Barta's bound for the XXZ model on a 13-site fragment of the face-centred cubic lattice

For 13 spins 1/2, H = Σ (−SᵢˣSⱼˣ − SᵢʸSⱼʸ − 0.5 SᵢᶻSⱼᶻ) over 28 bonds: 1–4, 1–5, 1–8, 1–10, 2–5, 2–6, 2–8, 2–9, 2–11, 3–6, 3–7, 3–9, 3–12, 4–10, 5–8, 5–10, 5–11, 6–9, 6–11, 6–12, 7–12, 8–10, 8–11, 8–13, 9–11, 9–12, 9–13, 11–13. Bound the lowest energy E with total Sᶻ = 1/2, and the step from E to the lowest energy with Sᶻ = 3/2.

Bounds are rounded outwards (lower ones down, upper ones up) unless marked “about”, and the stars' minima are rounded down. Errors and the step's range come from the printed bounds.

Every exchange element is −1/2, though the graph has odd loops, so E ≥ min Hψ/ψ for any ψ > 0 on the 1716 configurations with 6 spins down. If a counts antiparallel bonds, ψ = 1 has Hψ/ψ = −3.5 − 0.25a. As a is at most 22 and averages 28×2×6×7/(13×12) = 196/13, −9 ≤ E ≤ −7.269.

Take ψ = tᵃ with t = 1.05. Exchanging an antiparallel bond's spins adds −½t^(the change in a) to the diagonal energy. The worst configuration at each a:
a | configurations | down spins of the worst | Hψ/ψ
22 | 1 | {4…9} | 2 − ½(4t⁻² + 8t⁻³ + 8t⁻⁴ + 2t⁻⁵) ≥ −7.344
21 | 1 | {1,2,3,10,11,12} | 1.75 − ½(t⁻¹ + 8t⁻² + 6t⁻³ + 4t⁻⁴ + 2t⁻⁵) ≥ −7.375
20 | 9 | {1,2,3,10,12,13} | 1.5 − ½(t + 5t⁻¹ + 8t⁻² + 2t⁻³ + 2t⁻⁴ + 2t⁻⁵) ≥ −7.505
19 | 39 | {1,6,7,9,10,11} | 1.25 − ½(4 + 9t⁻¹ + 6t⁻²) ≥ −7.757
18 | 103 | {1,2,6,7,9,10} | 1 − ½(4t + 4 + 4t⁻¹ + 6t⁻²) ≥ −7.726
17 | 286 | {1,3,6,9,10,11} | 0.75 − ½(2t² + 3t + 5 + 5t⁻¹ + 2t⁻²) ≥ −7.716
16 | 400 | {2,4,6,7,8,11} | 0.5 − ½(t³ + 2t² + 5t + 6 + 2t⁻¹) ≥ −7.759
15 | 292 | {2,4,5,6,7,11} | 0.25 − ½(3t³ + 2t² + 6t + 4) ≥ −7.739
14 | 240 | {1,2,3,5,7,8} | −½(3t³ + 5t² + 3t + 3) ≥ −7.568
13 | 147 | {2,5,6,7,8,11} | −0.25 − ½(t⁵ + t⁴ + 3t³ + 2t² + 4t + 2) ≥ −7.435
12 | 84 | {1,2,5,7,8,11} | −0.5 − ½(t⁵ + 2t⁴ + 3t³ + 4t² + t + 1) ≥ −7.321
11 | 51 | {2,5,7,8,11,13} | −0.75 − ½(t⁵ + 4t⁴ + 4t³ + 2t²) ≥ −7.237
10 | 30 | {1,2,5,7,8,10} | −1 − ½(3t⁵ + 2t⁴ + 4t² + t) ≥ −6.860
9 | 20 | {2,5,8,9,11,13} | −1.25 − ½(t⁵ + 5t⁴ + 2t³ + t) ≥ −6.610
8 | 5 | {1,5,8,10,11,13} | −1.5 − ½(3t⁵ + 2t⁴ + 2t² + t) ≥ −6.258
7 | 4 | {1,4,5,7,8,10} | −1.75 − ½(t⁵ + 2t⁴ + 2t³ + 2t²) ≥ −5.864
6 | 4 | {1,2,4,5,8,10} | −2 − ½(3t⁵ + 2t⁴ + t) ≥ −5.655
So E ≥ −7.759. Raising t worsens the row a = 16, and lowering it a = 19. Numerically, those values of a hold 28% and 4.2% of the true state's weight.

For comparison, a star of d bonds with Sᶻ = m has its lowest level at −Δ/4 − ½√((d+1)²/4 + (Δ² − 1)m²) if |m| ≤ (d − 1)/2, where Δ = −0.5 is the zz coupling. Its polarized states, at Δd/4, lie higher. H is half the sum of the stars of 2, 3, 4, 5 and 6 bonds around every site, with the minima 0.125 − ½√(1.5² − 0.75×0.5²), 0.125 − 4/4, 0.125 − ½√(2.5² − 0.75×0.5²), 0.125 − 6/4 and 0.125 − ½√(3.5² − 0.75×0.5²), so E ≥ ½(−2×0.594 − 0.875 − 4×1.107 − 3×1.375 − 3×1.612) = −7.726.

The eigenvector certifies −7.40294 ≤ E ≤ −7.40293. Barta's and Rayleigh's bounds, each optimized, with parameters counted after symmetry and errors relative to that upper end:
  tᵃ (1 parameter): −7.759 (4.8%) and −7.361 (0.57%)
  a factor per bond and site (18 parameters): −7.629 (3.1%) and −7.381 (0.30%)
  + pairs at distance 2 (28 parameters, 0.2 s): −7.436 (0.45%) and −7.40277 (0.0022%)
  + all pairs (31 parameters, 0.4 s): −7.421 (0.24%) and −7.40289 (<0.001%)
Rayleigh's best t is about 1.084, and at its unrounded value Barta's bound is about −8.1.

With 5 spins down, such functions give [−7.247, −7.22644]. So by them alone the step lies between −7.247 + 7.40289 = 0.15589 and −7.22644 + 7.421 = 0.19456. That sector's eigenvector certifies [−7.22648, −7.22647], and the two eigenvectors narrow the difference to [0.17645, 0.17647].